Spectral gap of a quantum graph with twelve vertices and 18 wires

The wires are AJ, DK, EF, EL, FI, GH of length 1; BE, DG, IJ of length 2; AB, AC, AG, BC, BJ, CD, FH, GJ, HI of length 4. The Hamiltonian is −d²/dx², with ψ continuous and outgoing slopes that add up to zero at each vertex, so λ₁ = 0. Bound the gap λ₂. Does an extra wire raise it or lower it?

Bounds are rounded outwards (lower ones down, upper ones up). Percentages and ratios come from the printed bounds.

Cutting DK or EL disconnects the graph, so rearrangement compares it only with an interval of the same length 48 (Nicaise): λ₂ ≥ π²/2304 ≥ 0.00428.

From above, take ψ linear on each wire, with A = 1, B = −1, C = 11, D = 9, E = −7, F = −8, G = 0, H = −5, I = −7, J = −2, K = 10, L = −7.

wire | ℓ | ∫ψ′² | ∫ψ | ∫ψ²
AB | 4 | 1 | 0 | 4/3
AC | 4 | 25 | 24 | 532/3
AG | 4 | 1/4 | 2 | 4/3
AJ | 1 | 9 | −1/2 | 1
BC | 4 | 36 | 20 | 148
BE | 2 | 18 | −8 | 38
BJ | 4 | 1/4 | −6 | 28/3
CD | 4 | 1 | 40 | 1204/3
DG | 2 | 81/2 | 9 | 54
DK | 1 | 1 | 19/2 | 271/3
EF | 1 | 1 | −15/2 | 169/3
EL | 1 | 0 | −7 | 49
FH | 4 | 9/4 | −26 | 172
FI | 1 | 1 | −15/2 | 169/3
GH | 1 | 25 | −5/2 | 25/3
GJ | 4 | 1 | −4 | 16/3
HI | 4 | 1 | −24 | 436/3
IJ | 2 | 25/2 | −9 | 134/3
all | 48 | 703/4 | 5/2 | 4378/3

With its mean removed, λ₂ ≤ (703/4)/(4378/3 − (5/2)²/48) = 11248/93389 ≤ 0.1205.

On all such functions, ∫ψ′² − 0.117∫ψ² has the diagonal (1.243, 0.704, 0.282, 1.477, 2.344, 2.016, 1.571, 1.149, 1.477, 1.571, 0.961, 0.961) and the off-diagonals −1.0195 for ℓ = 1, −0.539 for ℓ = 2 and −0.328 for ℓ = 4. Of its pivots 1.24, 0.617, −0.083, 2.78, 2.71, 1.63, 1.59, 0.481, 0.400, 2.40, 0.167, 0.063, one is negative, so these functions' gap exceeds 0.117. The rest of a general ψ vanishes at the vertices, adds its energy without a cross term, and costs at least π²/16. By Cauchy–Schwarz, 1/λ₂ ≤ 1/0.117 + 16/π², so λ₂ ≥ 0.09834. Dividing the wires into equal elements, the same two arguments give:

length | nodes | lower | upper | width/upper | time
1 | 42 | 0.1063 | 0.1075 | 1.1% | 2 ms
1/2 | 90 | 0.10648 | 0.10678 | 0.28% | 6 ms
1/4 | 186 | 0.106524 | 0.106597 | 0.068% | 30 ms
1/8 | 378 | 0.106533 | 0.106552 | 0.018% | 0.1 s

On a wire of length ℓ, a solution of energy k² is fixed by its end values, which allows an exact count. The number of levels below k² is Σ⌊kℓ/π⌋ plus the number of negative Gaussian pivots of the vertex matrix with diagonal Σ cot kℓ and off-diagonals −1/sin kℓ.

Here every kℓ is below π, so only the pivots count.

k | pivots, A to L | count
0.3264 | 3.77, 1.84, −0.420, 7.09, 7.87, 4.94, 4.75, 1.37, 0.941, 6.30, 0.508, 2.8×10⁻⁵ | 1
0.32641 | 3.77, 1.84, −0.420, 7.09, 7.87, 4.94, 4.75, 1.37, 0.940, 6.29, 0.508, −0.00085 | 2

The count alone gives 0.1065369 ≤ λ₂ ≤ 0.1065435, and its lower bound is 25 times the first one.

An extra wire adds both a connection and some length. The same count is repeated for four of the 66 pairs of vertices, starting where the trial ψ differs most.

added | ℓ | trial ψ at its vertices | new λ₂ ≥ | new λ₂ ≤ | change of midpoint
CF | 1 | 11, −8 | 0.12669 | 0.12670 | +19%
CF | 3 | 11, −8 | 0.12630 | 0.12631 | +19%
CF | 8 | 11, −8 | 0.10240 | 0.10241 | −3.9%
BK | 1 | −1, 10 | 0.10793 | 0.10794 | +1.3%
BK | 3 | −1, 10 | 0.10587 | 0.10588 | −0.62%
BK | 8 | −1, 10 | 0.084704 | 0.084705 | −20%
AH | 1 | 1, −5 | 0.11034 | 0.11035 | +3.6%
AH | 3 | 1, −5 | 0.10881 | 0.10882 | +2.1%
AH | 8 | 1, −5 | 0.099202 | 0.099203 | −6.9%
HL | 1 | −5, −7 | 0.10438 | 0.10439 | −2.0%
HL | 3 | −5, −7 | 0.099201 | 0.099202 | −6.9%
HL | 8 | −5, −7 | 0.075239 | 0.075240 | −29%

Among these, the largest rise is 19%, for CF of length 1, and the largest fall is 29%, for HL of length 8.